Two bosons in a row of four wells, in one dimension

Two bosons (ħ = m = 1) move in the continuum on the whole line, in the potential v(x) = −3 exp(−(x + 3.5)²) − 3 exp(−(x + 1.5)²) − 3 exp(−(x − 1.5)²) − 3 exp(−(x − 3.5)²). They have the Gaussian repulsion w(r) = exp(−r²). E is the lowest level, and E′ the second level.

Bounds, including those on v, orbital energies and Onsager's cost, are rounded outwards (lower ones down, upper ones up). Gaps come from the printed numbers.

Cutting the line at ±8 with Neumann conditions can only lower E, and v ≥ −0.001 outside. With one or two particles out there, their repulsion dropped and the rest bounded as below, the energy is at least −2.429 − 0.001 = −2.430 or −2 × 0.001 = −0.002. So a lower bound for |x| < 8 holds on the whole line, up to −2.430.

Inside the cuts, orbitals 1 to 3 have energies of at least −2.4286, −2.4122, −1.8786. Dropping w gives E ≥ −2 × 2.4286 = −4.8572.

Onsager: w is positive definite, so the two particles with countercharges 0.4, 0.4, 0.4 and 0.4 at −3.5, −1.5, 1.5 and 3.5 have energy ≥ 0, self-terms included. In place of their repulsion, v gains 0.4w(|x + 3.5|) + 0.4w(|x + 1.5|) + 0.4w(|x − 1.5|) + 0.4w(|x − 3.5|), at a cost of ½(2 + 0.4² + 0.4² + 0.4² + 0.4²)w(0) + 0.32w(2) + 0.16w(3) + 0.32w(5) + 0.16w(7) ≤ 1.326. The new levels inside the cuts give E ≥ −2 × 2.084 − 1.326 = −5.494, worse than dropping w.

A preliminary trial state gives E ≤ −4.84. Bazley's inequality w ≥ P[P(w + c)⁻¹P]⁻¹P − c holds for any projection P and shift c > 0. If P keeps the orbital products with energy under the cutoff −4.84 + c, all others stay at or above −4.84, and a finite matrix gives the bound. For the orbitals (1,1) alone, ⟨w⟩ ≈ 0.232 would become 1/1.605 − 0.5 ≈ 0.123 at c = 0.5. The cutoff −4.34 keeps (1,1), (1,2) and (2,2), where 1/(w + 0.5) ≈ [[1.605, 0, −0.396], [0, 1.205, 0], [−0.396, 0, 1.595]]. From unrounded entries and orbital energies, H becomes [[−4.693, 0, 0.165], [0, −4.510, 0], [0.165, 0, −4.656]], which gives −4.841. The final trial state's main configurations in the first eight orbitals have these uncertified weights.
orbitals | energy | in that matrix's lowest state | in the final trial state
(1,1) | −2 × 2.4286 = −4.8572 | 0.5559 | 0.5479
(2,2) | −2 × 2.4122 = −4.8244 | 0.4441 | 0.4517
(1,3) | −2.4286 − 1.8786 = −4.3072 | left out | 0.0002
all others | – | under 0.0005 | 0.0002

Rayleigh–Ritz with walls at ±8 gives upper bounds, and gaps are relative to w's effect, 0.0168.
c | cutoff | Neumann states | lower | upper | gap | time
0.5 | −4.34 | 3 | −4.84076 | −4.83987 | 5.3% | 30 ms
2 | −2.84 | 14 | −4.840476 | −4.840392 | 0.50% | 30 ms
5 | 0.16 | 65 | −4.8404513 | −4.8404483 | 0.018% | 40 ms
So −4.8404513 ≤ E ≤ −4.8404483. Removing one particle leaves one particle in [−2.42856, −2.42855], costing 2.4118883 to 2.4119013.

The same method encloses the other states.
state | bound without w (inside the cuts) | main orbitals and weight | lower | upper | minus E
second level | −4.8408 | (1,2), 92% | −4.457956 | −4.457941 | [0.3824923, 0.3825103]
third level | −4.8244 | (2,2), 51% | −4.454667 | −4.454654 | [0.3857813, 0.3857973]

Other repulsions give:
w | E | E′ − E
0.1 exp(−r²) | [−4.84601, −4.84599] | [0.05137, 0.05140]
0.25 exp(−r²) | [−4.84293, −4.84292] | [0.11429, 0.11431]
0.5 exp(−r²) | [−4.84153, −4.84152] | [0.21422, 0.21424]
1.5 exp(−r²) | [−4.83984, −4.83983] | [0.50293, 0.50295]